A moment bootstrap for the t–J model on the zigzag ladder at n = 5/6

Spin-½ electrons move on an infinite one-dimensional lattice, and the operators c are projected so that no site is doubly occupied. The bonds are of two types:
  α (first neighbours): j–(j+1), with t = 1, J = 2
  β (second neighbours): j–(j+2), with t = 0.8, J = 1.28
Each site has four bonds.

  H = Σ_bonds [−t T_ij + J(S_i·S_j − (1/4) n_i n_j)],

with T_ij = Σ_σ (c†_iσ c_jσ + h.c.), n_i = n_i↑ + n_i↓ and S_i the spin at i. There are n = 5/6 electrons per site, and e is the ground-state energy per site. Which families of operators raise the lower bound on e most?

Bounds on e are rounded outwards (lower ones down, upper ones up). Gaps and percentages come from the rounded bounds.

For any operators O_a, the matrix ⟨O_a† O_b⟩ is positive semidefinite. The expectation values (moments) of a ground state averaged over the symmetries of H obey this. So the least energy of all symmetric moments that do, and that have the given density, is a lower bound, which a sum of squares certifies. The equation of motion
  [c_2↑, H] = −0.8 [c_0↑ + c_4↑] − [c_1↑ + c_3↑] − 0.32 [n_0 + n_4] c_2↑ + 0.64([S_0 + S_4]·σ c_2)↑ + 0.4 n_2 [c_0↑ + c_4↑] − 0.8(S_2·σ [c_0 + c_4])↑ − 0.5 [n_1 + n_3] c_2↑ + ([S_1 + S_3]·σ c_2)↑ + 0.5 n_2 [c_1↑ + c_3↑] − (S_2·σ [c_1 + c_3])↑
suggests which O to try, with σ the Pauli matrices.

Positive density matrices on single bonds, kept throughout, give e ≥ −2.7867. At that optimum the amplitudes g = ⟨c†_i↑ c_j↑⟩ around a site have Σg² = 2 × 0.022² + 2 × 0.083² ≈ 0.015, within Pauli's limit ⟨n↑⟩(1 − ⟨n↑⟩) = 0.417 × 0.583 ≈ 0.243. Operators are taken from windows: those of radius 0 to 6, counted in bonds, around the sites 0 2 hold 2, 7, 11, 15, 19, 23 and 27 sites. Taking as O every c_i and c†_i in the largest window gains nothing at this precision. That optimum has Σg² = 2 × 0.009² + 2 × 0.083² ≈ 0.014. The site is empty, spin up or spin down with probabilities 0.1667, 0.41665 and 0.41665, and Cauchy–Schwarz limits Σg² to 0.1667 × 0.41665 ≈ 0.069.

Upper bounds come from trial states. Uncorrelated sites, filled at random, have energy −41/72. A Fermi sea with one fixed spin direction on each site (hardly any net spin) gives e ≤ −1.0954. Matrix-product states of bond dimension 16, 40 and 100 give e ≤ −1.6151, −1.6183 and −1.6188. A gap is the distance from a lower bound to −1.6188, relative to the energy −41/72 + 1.6188 ≈ 1.0494 gained over the uncorrelated sites.

Each round now tries every remaining family and keeps the best. One-site operators fill the window of radius 3, and the others that of radius 2, which has 19 bonds. Here a pair i, j is a bond; a triple i, j, k is any three connected sites; l is two bonds from i; ñ_i = n_i − 2/3. Adjoints and all spin components are included. The 5-site ρ is the density matrix of the sites 0 1 2 3 4. A ground state also has ⟨[H, O]⟩ = 0, which is tried for number-conserving O of low degree whose equation needs no new moments. Trials above a size limit were skipped. Each entry is the rise of the rounded lower bound, in percent of the distance 1.1679 from −2.7867 to the upper bound, and 0 stands for anything under 0.05.
family | new moments at first | round 1 | round 2 | round 3 | round 4 | round 5
{n_i, S_i, c†_i c_j} | 158 | 72.7 | 1.3 | 0 | 0 | 0
c_i c_j | 52 | 0 | 0 | 0 | 0 | 0
ñ_i c_j | 141 | 0.7 | 0.6 | 0.3 | 0.2 | kept
S_i c_j | 217 | 89.9 | 2.6 | kept | kept | kept
S_i S_j | 69 | 49.3 | 0 | 0 | 0 | 0
ñ_i ñ_j | 26 | 0 | 0 | 0 | 0 | 0
ñ_i ñ_j c_k | 656 | 0.4 | 0.8 | 0.4 | not tried | not tried
c_i c_l | 44 | 0 | 0 | 0 | 0 | 0
ñ_i c_l | 121 | 0 | 0.3 | 0.2 | 0.2 | 0.3
S_i c_l | 178 | 0 | 1.0 | 0.5 | kept | kept
5-site ρ | 281 | 92.3 | kept | kept | kept | kept
⟨[H, O]⟩ = 0 | 0 | no equations | 0 | 0 | 0 | 0
Once 5-site ρ is in, the gain from S_i c_l grows from 0% to 1.0%. Most of what S_i c_j offered in round 1 is also supplied by 5-site ρ. Most of what {n_i, S_i, c†_i c_j} offered in round 1 is also supplied by 5-site ρ.

In the ladder each row adds to those above it. The last columns are some uncertified means at one optimum. Sums and limits use their unrounded values.
added | moments | largest matrix | seconds for this solve alone | lower bound | gap | T_ij on α | S_i·S_j on α | n_i n_j on α | T_ij on β | S_i·S_j on β | Σg² | its Cauchy–Schwarz limit
bonds only | 7 | 2 | <0.1 | −2.7867 | 111% | 0.089 | −0.592 | 0.789 | 0.333 | −0.500 | 0.015 | 0.069
c_i | 31 | 27 | <0.1 | −2.7867 | 111% | 0.035 | −0.612 | 0.816 | 0.333 | −0.500 | 0.014 | 0.069
5-site ρ | 312 | 30 | 0.3 | −1.7092 | 8.6% | 0.287 | −0.287 | 0.667 | 0.276 | −0.063 | 0.020 | 0.069
S_i c_j | 488 | 65 | 0.8 | −1.6783 | 5.7% | 0.270 | −0.234 | 0.675 | 0.244 | −0.151 | 0.016 | 0.069
S_i c_l | 796 | 95 | 2 | −1.6723 | 5.1% | 0.270 | −0.235 | 0.676 | 0.239 | −0.146 | 0.016 | 0.069
ñ_i c_j | 1091 | 133 | 4 | −1.6695 | 4.8% | 0.270 | −0.237 | 0.674 | 0.238 | −0.142 | 0.016 | 0.069
ñ_i c_l | 1422 | 163 | 7 | −1.6660 | 4.5% | 0.271 | −0.242 | 0.674 | 0.236 | −0.132 | 0.016 | 0.069
A spin with four neighbours has Σ_j S_i·S_j ≥ −1.5. In the row 'c_i', a site holds a spin with probability 0.833, which allows −1.250, yet the sum is −2.224. The later rows respect this to 0.01.

From the bound −1.6660 after round 5, leaving out S_i c_j costs 0.0247; 5-site ρ costs 0.0196; c_i costs 0.0146; S_i c_l costs 0.0051; ñ_i c_j costs 0.0041; ñ_i c_l costs 0.0035.

The gap 0.0472 of the best bound splits among the terms of H by the difference of their uncertified means:
term | coefficient per site | mean in the bound | in the best trial state | part of the gap
T_ij on α bonds | −1 | 0.2706 | 0.2666 | 0.004
S_i·S_j on α bonds | 2 | −0.2422 | −0.2685 | −0.053
n_i n_j on α bonds | −0.5 | 0.6742 | 0.6766 | −0.001
T_ij on β bonds | −0.8 | 0.2360 | 0.2215 | 0.012
S_i·S_j on β bonds | 1.28 | −0.1320 | −0.0648 | 0.086
n_i n_j on β bonds | −0.32 | 0.6754 | 0.6774 | −0.001

Result: −1.6660 ≤ e ≤ −1.6188, a gap of 4.5%. The best mean-field energy found, −1.0954, is too high by 0.5234 to 0.5706.